The two lowest ¹S° levels of Fe²²⁺, by Lehmann's method

Fe²²⁺ has four electrons around a clamped point nucleus of charge Z = 26. In the continuum, H = Σᵢ(pᵢ²/2 − 26/rᵢ) + Σᵢ<ⱼ 1/rᵢⱼ hartree. The sector ¹S° has spin 0, L = 0 and odd parity, with multiplets at E₁ ≤ E₂ ≤ …. Enclose E₁ and E₂.

Bounds and ranges are rounded outwards (lower ends down, upper ends up), with c and η rounded up. Gaps and the last table's ranges come from the printed numbers.

For a large nuclear charge Z, first-order perturbation theory gives:
order as Z → ∞ | configuration | energy | at Z = 26
1 | 1s2p²3p | −(29/36)Z² + 0.9409Z | −520.09
2 | 1s2p²4p | −(25/32)Z² + 0.8311Z | −506.52
3 | 1s2p²5p | −(77/100)Z² + 0.7753Z | −500.36

Lehmann's method needs a proved count of the ¹S° levels below some ρ. Bazley's inequality 1/r₁₂ ≥ P(P r₁₂ P)⁻¹P gives solvable Hamiltonians below H, where P projects on pairs from a set of hydrogenic and compact Slater-type orbitals. All omitted orbitals of each l are lowered to the first of them (marked ≥) and feel no repulsion, so the lowest state that uses one is infinitely degenerate, and caps every bound.
orbitals | states | cap (core + omitted orbitals) | E₁ ≥ | E₂ ≥ | E₃ ≥
no repulsion | – | – | −544.556 | −528.125 | −520.52
1s, 2p–5p | 20 | ²Pᵉ + ≥6p at −501.907 | −523.793 | −509.949 | −503.698
1s, 2p–5p + 5 compact | 380 | ²Pᵉ + ≥6p at −499.989 | −521.499 | −507.786 | −501.652
1s, 2p–6p + 9 compact | 1918 | ²Pᵉ + ≥7p at −497.339 | −521.251 | −507.544 | −501.347
1s, 2p–7p + 25 compact | 40364 | ²Pᵉ + ≥8p at −495.560 | −521.008 | −507.344 | −501.126

From above, 500 Gaussians exp(−Σ aᵢⱼ rᵢ·rⱼ) times u·(v × w), with u, v and w linear in the rᵢ, projected on ¹S°, give E₁ ≤ −520.86203 and E₂ ≤ −507.1864. E₁ and E₂ are at least 13 apart; E₂ and E₃ are at least 6.0 apart. So exactly two levels lie below ρ = −501.126.

If (H − x)(H − ρ)/(H + c) is negative on a j-dimensional trial space, with H + c > 0, at least j levels lie between x and ρ. For normalized Ritz vectors ψᵢ with values Uᵢ, the inverse is needed only on Rᵢ = (H − Uᵢ)ψᵢ, and only from above (Goerisch). Split H into kinetic and potential energy, T + V. In this sector H ≥ −521.008, so a dilation gives 0.84T + V ≥ −521.008/0.84. Hence H + c ≥ 0.16(T + 40) for c = 627 ≥ 0.16 × 40 + 521.008/0.84. Heat kernels then give a matrix η ≥ ⟨Rᵢ,(T + 40)⁻¹Rⱼ⟩. As (ρ + c)/0.16 ≤ 787, level i loses about 787ηᵢᵢ/(ρ − Uᵢ) while that is well below the spacings. Otherwise a higher vector's loss can drag down the levels beneath it. The proved bounds solve the whole 2×2 problem, in ball arithmetic.
15 Gaussians (2.4 s):
  U₁ = −518.900, ‖R₁‖² = 63100, η₁₁ = 1.36, proved E₁ ≥ −601.3
  U₂ = −504.417, ‖R₂‖² = 66100, η₂₂ = 1.93, proved E₂ ≥ −557.3
50 Gaussians (13 s):
  U₁ = −520.748, ‖R₁‖² = 18900, η₁₁ = 0.0846, proved E₁ ≥ −524.05
  U₂ = −507.042, ‖R₂‖² = 19400, η₂₂ = 0.109, proved E₂ ≥ −520.0
180 Gaussians (130 s):
  U₁ = −520.859, ‖R₁‖² = 4880, loss ≈ 787 × 0.00303/19.7 = 0.12, proved E₁ ≥ −520.980
  U₂ = −507.181, ‖R₂‖² = 5110, loss ≈ 787 × 0.00459/6.06 = 0.60, proved E₂ ≥ −507.775
500 Gaussians (1200 s):
  U₁ = −520.86203, ‖R₁‖² = 988, loss ≈ 787 × 1.62×10⁻⁴/19.7 = 0.0065, proved E₁ ≥ −520.86849
  U₂ = −507.1864, ‖R₂‖² = 1050, loss ≈ 787 × 2.43×10⁻⁴/6.06 = 0.032, proved E₂ ≥ −507.2179

Lower bounds with 500 Gaussians, and gaps relative to binding energies of about 30.7 and 17.0:
method | E₁ | E₂
comparison Hamiltonian | −521.008 (0.48%) | −507.344 (0.93%)
Lehmann without the weight 1/(H + c) | −681 (522%) | −570.8 (374%)
one vector, ρ = the next comparison level | −520.87099 (0.029%) | −507.2179 (0.19%)
one vector, ρ = the bound just proved for the level above | −520.87092 (0.029%) | −507.2179 (0.19%)
both vectors together | −520.86849 (0.021%) | −507.2179 (0.19%)
For E₁, moving ρ from −507.344 to −501.126 by including the higher vector narrows the gap by a factor of 1.4.

Only a core of unnatural parity couples with a free electron to S°. The ¹S° continuum starts at the lowest ²Pᵉ level of Fe²³⁺, which a separate calculation puts in [−490.1390, −490.1383]. The best enclosures follow, with each binding energy also written as 264.5/ν². The last two columns are the trial states', and uncertified.
i | Eᵢ | Eᵢ − E₁ | binding | ν | ⟨Σrᵢ⟩ | repulsion
1 | [−520.86849, −520.86203] | 0 | [30.7230, 30.7302] | [2.93379, 2.93415] | 0.987 | 22.92
2 | [−507.2179, −507.1864] | [13.644, 13.683] | [17.047, 17.080] | [3.9352, 3.9391] | 1.44 | 20.27